Bose–Hubbard model on the striped square lattice at filling 3/4

Each site of the infinite striped square lattice (rows of A sites alternate with rows of B sites) holds any number of bosons, n = b†b. An A site (1/2 of all) has 2 AA bonds and 2 AB bonds, and a B site has 2 AB bonds and 2 BB bonds.
H = −Σ_AA K_ij − ¼ Σ_AB K_ij − ½ Σ_BB K_ij + Σ u_i, with K_ij = b_i†b_j + h.c. and u = ¾n(n − 1), to which B sites add (2/3)n.
Bound e, the lowest energy per site at mean density ⟨n⟩ = 3/4.

Bounds and percentage ranges are rounded outwards (lower ends down, upper ends up), and the tail's coefficients down. Gaps and other percentages come from the printed numbers.

Anderson's bound writes H as a sum of overlapping cluster Hamiltonians h, each at least its lowest level. A chemical potential handles the density: replacing u by v = u + n shifts e by 0.75. Each h conserves N = Σ n, so small N can be diagonalized (levels at or near the minimum are rounded down, to certified floors). For the tail of large N, h is bounded by a sum of one-site floors, since ±K_ij ≤ n_i + n_j.
An AA bond has h = −K₁₂ + 0.4(v₁ + v₂). On |1, 1⟩, |2, 0⟩ (symmetrized) it is [0.8, −2; −2, 1.4]. For N = 0…4 the lowest levels are 0, −0.6, −0.922, −0.958, −0.703. For whole n the floor is 0.3n² − 0.9n ≥ 0.6n − 1.8 on each end, so h ≥ 0.6N − 3.6, which is at least −0.6 from N = 5 on.
An AB bond, from A to B, has h = −¼K₁₂ + 0.1v₁ + (1/6)v₂. On |0, 2⟩, |1, 1⟩, |2, 0⟩ it is [29/36, −¼√2, 0; −¼√2, 17/45, −¼√2; 0, −¼√2, 0.35]. For N = 0…3 the lowest levels are 0, −0.0765, −0.066, 0.033. For whole n the floor is 0.075n² − 0.225n ≥ 0.2n − 0.6 on A and 0.125n² − (7/72)n ≥ 0.2n − 31/180 on B, so h ≥ 0.2N − 139/180, which is at least 0.0277 from N = 4 on.
A BB bond has h = −½K₁₂ + (1/3)(v₁ + v₂). On |1, 1⟩, |2, 0⟩ (symmetrized) it is [10/9, −1; −1, 29/18]. For N = 0…2 the lowest levels are 0, 0.056, 0.33. For whole n the floor is 0.25n² − (7/36)n ≥ 0 on each end, so h ≥ 0 for all N.
So e ≥ −0.75 + 1/2 × (−0.958) − 0.0765 + 1/2 × 0 ≥ −1.306.

For the star of bonds around an A site, let h be 0.63u + 0.36n at the centre, plus the mean of 0.35u + 0.43n − K over its 2 AA neighbours, plus the mean of 0.43u + 0.16n − 0.38K over its 2 AB neighbours. For N = 0…10 the lowest levels are 0, −0.472, −0.775, −0.959, −1.046, −1.0497, −0.98, −0.841, −0.632, −0.353, −0.004. For whole n the floor is 0.4725n² − 1.4925n ≥ 0.4n − 1.895 on the centre, 0.13125n² − 0.41625n ≥ 0.4n − 1.2675 on each of 2 tips and 0.16125n² − 0.12792n ≥ 0.4n − 0.41084 on each of 2 tips, so h ≥ 0.4N − 5.25168, which is at least −0.8517 from N = 11 on.
For the star of bonds around a B site, let h be 0.38u + 0.37n at the centre, plus the mean of 0.02u + 0.04n − 0.12K over its 2 AB neighbours, plus the mean of 0.19u + 0.3n − 0.5K over its 2 BB neighbours. For N = 0…6 the lowest levels are 0, −0.031, −0.046, −0.0504, −0.047, −0.035, −0.016, and none is below 0.009 from there to N = 15. For whole n the floor is 0.285n² − (169/600)n ≥ 0.05n − 7/150 on the centre, 0.0075n² − 0.0475n ≥ 0.05n − 0.315 on each of 2 tips and 0.07125n² − 0.10792n ≥ 0.05n − 0.08667 on each of 2 tips, so h ≥ 0.05N − 0.85001, which is at least −0.0501 from N = 16 on.
The stars add up to H with u replaced by u + 0.83n, so e ≥ −0.6225 + 1/2 × (−1.0497) + 1/2 × (−0.0504) ≥ −1.173.

Trial states bound e from above. The best Gutzwiller product of one-site states that was found has probabilities P(0), P(1), … ≈ 0.231, 0.458, 0.249, 0.056, 0.006, <0.001, … with |⟨b⟩| = 1.05 on A, and 0.682, 0.287, 0.030, 0.001, <0.001, … with |⟨b⟩| = 0.59 on B. From its unrounded amplitudes, on-site energy 0.485 and hopping −1.573 give e ≤ −1.088. Products of clusters of 2 sites, holding 1/2 of the AA bonds and 1/2 of the BB bonds, give −1.097. Those of 4 sites, holding 3/4 of the AA bonds and 3/4 of the BB bonds, give −1.104.

In the table, a cluster's bonds first have equal weights within a class, each with its share of its ends. Then each u, n and bond gets its own weight. The chemical potential is optimized for every entry. Sectors up to the listed N are certified one by one, on symmetric states, which hold the lowest level by Perron–Frobenius. Gaps from the reweighted bounds to −1.104 are relative to T = 1.57, the size of the hopping energy in the cluster product.
clusters | sites | N ≤ | states in the largest sector | e ≥ (equal) | e ≥ (reweighted) | gap | seconds
bonds | 2, 2, 2 | 24 | 25 | −1.304 | −1.244 | 8.9% | 0.3
4-rings | 4 | 10 | 146 | −1.209 | −1.209 | 6.7% | 0.09
stars | 5, 5 | 19 | 2640 | −1.198 | −1.171 | 4.3% | 4
two 4-rings on one bond | 6, 6, 6 | 18 | 17017 | −1.179 | −1.163 | 3.8% | 10

Once averaged over the lattice's symmetries, a state has the same ⟨n⟩, ⟨u⟩ and ⟨K⟩ throughout each class, and reweighting exploits that. The optimum of the equally weighted two 4-rings on one bond has these uncertified averages (leaving out two clusters whose bonds' best weights are nearly 0, where any missing share lies):
part | averages | its best share of the class's u or K
α: 2 A sites of degree 2 | ⟨n⟩ = 1.19, ⟨u⟩ = 0.63 | 0.40
β: 1 A site of degree 3 | ⟨n⟩ = 1.22, ⟨u⟩ = 0.70 | 0.59
γ: 2 B sites of degree 2 | ⟨n⟩ = 0.30, ⟨u⟩ = 0.23 | 0.34
δ: 1 B site of degree 3 | ⟨n⟩ = 0.28, ⟨u⟩ = 0.21 | 0.64
2 AA bonds α–β | ⟨K⟩ = 2.35 | 0.99
2 AB bonds α–γ | ⟨K⟩ = 1.15 | 0.28
1 AB bond β–δ | ⟨K⟩ = 1.10 | 0.69
2 BB bonds δ–γ | ⟨K⟩ = 0.57 | 0.99
After reweighting, ⟨u⟩ = 0.62 on A sites, ⟨u⟩ = 0.25 on B sites, ⟨K⟩ = 2.27 on AA bonds, ⟨K⟩ = 1.20 on AB bonds and ⟨K⟩ = 0.65 on BB bonds. Leaving the weights of n, of u or of the bonds unoptimized gives −1.171, −1.176 or −1.175. With all weights free, also making equivalent sites agree on every P(n) up to n = 4 adds nothing visible. Thus −1.163 ≤ e ≤ −1.104, and the Gutzwiller bound is too high by 1.0% to 4.8% of T.

With the hopping scaled by s, using reweighted stars:
s | e ≥ | Gutzwiller e ≤ | its largest |⟨b⟩|
1/4 | −0.031 | 0.016 | 0.87
1/2 | −0.388 | −0.323 | 0.99
3/4 | −0.774 | −0.699 | 1.03
5/4 | −1.573 | −1.484 | 1.06
3/2 | −1.978 | −1.885 | 1.07
2 | −2.793 (limited by the tail) | −2.693 | 1.08
As e is concave in s, the true hopping energy at s = 1 is at least (−2.793 + 1.104)/1 = −1.689 and at most (−1.104 + 0.388)/0.5 = −1.432.